Casimir bounds for Fe₁₀Cu₃ as a polyhedron of 8 triangles, 4 quadrilaterals and 1 octagon

Sites 1, 3, 4, 5, 7, 8, 9, 10, 12, 13 are Fe³⁺ (s = 5/2); sites 2, 6, 11 are Cu²⁺ (s = 1/2). H = Σ J Sᵢ·Sⱼ over 24 bonds (model values, cm⁻¹):
J = 40 on 1–2, 2–3, 2–13, 5–6, 6–7, 6–10, 9–11, 10–11, 11–12, 11–13
J = 20 on 1–8, 1–13, 3–4, 3–13, 4–5, 4–12, 5–10, 7–8, 7–10, 8–9, 9–10, 9–13, 10–12, 12–13
Bound E₀, the lowest of its 4.8×10⁸ energies, by splitting H into solvable pieces.

Bounds, including those in the coupled state's steps, are rounded outwards (lower ones down, upper ones up). Gaps, the slack and its shares come from the printed numbers.

If H is a sum of pieces, E₀ is at least the sum of their lowest eigenvalues. S(A) sums the spins on the sites A, so S(A)² = Σ s(s+1) + 2Σ Sᵢ·Sⱼ. Two such spins of sizes a and b, coupled to c (written a ⊗ b → c), have S(A)·S(B) = [c(c+1) − a(a+1) − b(b+1)]/2. Images are under the 4 symmetries generated by (1 3)(4 8)(5 7)(9 12) and (1 5)(2 6)(3 7)(4 8)(9 12)(10 13).

Minimizing each bond, E₀ ≥ −10×40×(1/2)×(5/2 + 1) − 14×20×(5/2)×(5/2 + 1) = −3150. That would need S₁₀·S(5,6,7,9,11,12) = −4×8.75 − 2×1.75 = −38.5, below its minimum −30.

A star is a site with some of its neighbours. A linear program shares the couplings among stars:
  20 S₁₀·S(5,7,9,12) ≥ −20×(5/2)×(10 + 1) = −550; likewise S₁₃·S(1,3,9,12)
  40 S₁₁·S(9,10,12,13) ≥ −40×(1/2)×(10 + 1) = −220
  40 S₂·S(1,3,13) ≥ −40×(1/2)×(15/2 + 1) = −170; likewise S₆·S(5,7,10)
  20 S₄·S(3,5,12) ≥ −20×(5/2)×(15/2 + 1) = −425; likewise S₈·S(1,7,9)
So E₀ ≥ −2×550 − 220 − 2×170 − 2×425 = −2510. No weights do better: ⟨Sᵢ·Sⱼ⟩ = −1.5 on 1–2, 2–3, 5–6, 6–7, 9–11, 11–12; −7.25 on 1–8, 3–4, 4–5, 7–8; −7.5 on 1–13, 3–13, 5–10, 7–10; −1.25 on 2–13, 6–10, 10–11, 11–13; −6.75 on 4–12, 8–9; −6.25 on 9–10, 9–13, 10–12, 12–13 obeys all such inequalities at this energy. But it makes S(1,2,13)² = 18.25 + 2×(−1.5 − 7.5 − 1.25) = −2.25, below its minimum 0.75.

Adding triangles:
  20 S₄·S(3,5,12) ≥ −20×(5/2)×(15/2 + 1) = −425; likewise S₈·S(1,7,9)
  10 S(1,2,13)² ≥ 10×(1/2)×(3/2) = 7.5; likewise S(2,3,13)², S(5,6,10)² and S(6,7,10)²
  20 S₂·S(1,3) ≥ −20×(1/2)×(5 + 1) = −60; likewise S₆·S(5,7)
  10 S(9,10,11)² ≥ 10×(1/2)×(3/2) = 7.5; likewise S(9,11,13)², S(10,11,12)² and S(11,12,13)²
Pairs in several pieces get their full J: 2×20 = 40 on 1–2, 2–13, 9–11, 10–11 (and pairs equivalent by symmetry). Subtract the squares' s(s+1) terms, 160×8.75 + 80×0.75 = 1460. So E₀ ≥ −2×425 + 4×7.5 − 2×60 + 4×7.5 − 1460 = −2370. Bicliques such as S(9,12)·S(10,11,13) gain nothing.

S(A)², S(B)² and S(A)·S(B) commute, so mixed pieces are solvable too, bonded or not:
  14 S₁₀·S(5,7,9,12) ≥ −14×(5/2)×(10 + 1) = −385; likewise S₁₃·S(1,3,9,12)
  40 S₁₁·S(9,10,12,13) + 3 S(9,10,12,13)² is least at 1/2 ⊗ 3 → 5/2: 40×(−2) + 3×12 = −44
  40 S₂·S(1,3,13) + 3 S(1,3,13)² is least at 1/2 ⊗ 5/2 → 2: 40×(−1.75) + 3×8.75 = −43.75 [2 images]
  20 S₄·S(3,5,12) ≥ −20×(5/2)×(15/2 + 1) = −425; likewise S₈·S(1,7,9)
  −6 S₁·S₃ ≥ −6×(5/2)×(5/2) = −37.5; likewise S₅·S₇
  −6 S₉·S₁₂ ≥ −6×(5/2)×(5/2) = −37.5
  −6 S₁₀·S₁₃ ≥ −6×(5/2)×(5/2) = −37.5
Pairs in several pieces get their full J: 6 − 6 = 0 on 1–3, 9–12, 10–13; 14 + 6 = 20 on 1–13, 9–10 (and pairs equivalent by symmetry). Subtract the squares' s(s+1) terms, 30×8.75 = 262.5. So E₀ ≥ −2×385 − 44 − 2×43.75 − 2×425 − 2×37.5 − 37.5 − 37.5 − 262.5 = −2164.

Any state's mean energy bounds E₀ from above. A collinear state with 2, 4, 6, 8, 10, 13 down frustrates 2–13, 6–10, 9–11, 11–12 and gives −14×125 − 6×50 + 4×50 = −1850. In a coupled state Sᵢ acts as gᵢS(A) (projection theorem), with g = 1 at first. Joining A to B adds the energy K times the product S(A)·S(B), where K = Σ J gᵢgⱼ over the bonds between them:
  Align S(1,3) to 5: g = 1/2.
  Align S(4,8,13) to 15/2: g = 1/3.
  Align S(5,7) to 5: g = 1/2.
  Align S(9,12) to 5: g = 1/2.
  S(9,12) with S₁₁, 5 ⊗ 1/2 → 9/2: product (24.75 − 30 − 0.75)/2 = −3, K = 2×40×(1/2) = 40, energy −120; g scales by (30 − 3)/24.75 = 12/11 and −1/11.
  S(5,7) with S₆, 5 ⊗ 1/2 → 9/2: product (24.75 − 30 − 0.75)/2 = −3, K = 2×40×(1/2) = 40, energy −120; g scales by (30 − 3)/24.75 = 12/11 and −1/11.
  S(5,6,7) with S(9,11,12), 9/2 ⊗ 9/2 → 9: product (90 − 24.75 − 24.75)/2 = 20.25, K = 0, energy 0; g scales by 1/2 and 1/2.
  S(5,6,7,9,11,12) with S₁₀, 9 ⊗ 5/2 → 13/2: product (48.75 − 90 − 8.75)/2 = −25, K = 4×20×(3/11) + 2×40×(−1/22) = 200/11, energy −5000/11; g scales by (90 − 25)/48.75 = 4/3 and −1/3.
  S(1,3) with S₂, 5 ⊗ 1/2 → 9/2: product (24.75 − 30 − 0.75)/2 = −3, K = 2×40×(1/2) = 40, energy −120; g scales by (30 − 3)/24.75 = 12/11 and −1/11.
  S(1,2,3) with S(5,6,7,9,10,11,12), 9/2 ⊗ 13/2 → 11: product (132 − 24.75 − 48.75)/2 = 29.25, K = 0, energy 0; g scales by (24.75 + 29.25)/132 = 9/22 and 13/22.
  S(1,2,3,5,6,7,9,10,11,12) with S(4,8,13), 11 ⊗ 15/2 → 7/2: product (15.75 − 132 − 63.75)/2 = −90, K = 4×20×(27/121)×(1/3) + 40×(−9/242)×(1/3) + 6×20×(26/121)×(1/3) + 40×(−13/363)×(1/3) > 13.5720, energy < −1221.48.
So E₀ ≤ −3×120 − 5000/11 − 1221.48 < −2036.0, with S = 7/2.

method | certified E₀ | relative gap to −2079.6
24 bonds | ≥ −3150.0 | 51%
+ 179 stars | ≥ −2510.0 | 21%
+ 8 triangles | ≥ −2370.0 | 14%
+ 13 bicliques | ≥ −2370.0 | 14%
11 pieces as above | ≥ −2164.0 | 4.1%
best mixed pieces found on pairs, ≤ 6 connected sites, stars or bicliques (0.4 s) | ≥ −2151.5 | 3.5%
SDP, ⟨O†O⟩ ≥ 0 for O linear in the spins (28 moments, <0.1 s) | ≥ −2680.3 | 29%
SDP, O quadratic (808 moments, 0.7 s) | ≥ −2084.3 | 0.23%
collinear | ≤ −1850.0 | 11%
coupled | ≤ −2036.0 | 2.1%
matrix-product state (80 multiplets kept, S = 7/2, 3 s) | ≤ −2079.6 | 0

Uncertified ⟨Sᵢ·Sⱼ⟩, averaged over images, in the matrix-product state (coupled state in brackets): −1.49 (−1.50) on 1–2, −6.96 (−6.57) on 1–8, −6.79 (−6.76) on 1–13, 1.15 (1.13) on 2–13, −6.75 (−6.45) on 4–12, −6.59 (−6.63) on 9–10, −1.48 (−1.50) on 9–11, 1.03 (1.11) on 10–11. The last split's slack, −2079.6 + 2164 = 84.4, divides among its pieces by how far their means in that state (from unrounded correlations) exceed their minima:
piece | mean | minimum | share with images
40 S₁₁·S(9,10,12,13) + 3 S(9,10,12,13)² | −17 | −44 | 32%
20 S₄·S(3,5,12) | −413.3 | −425 | 28%
14 S₁₀·S(5,7,9,12) | −374.8 | −385 | 24%
40 S₂·S(1,3,13) + 3 S(1,3,13)² | −39.7 | −43.75 | 10%
−6 S₁·S₃ | −36.1 | −37.5 | 3%
−6 S₁₀·S₁₃ | −35.6 | −37.5 | 2%
−6 S₉·S₁₂ | −36.51 | −37.5 | 1%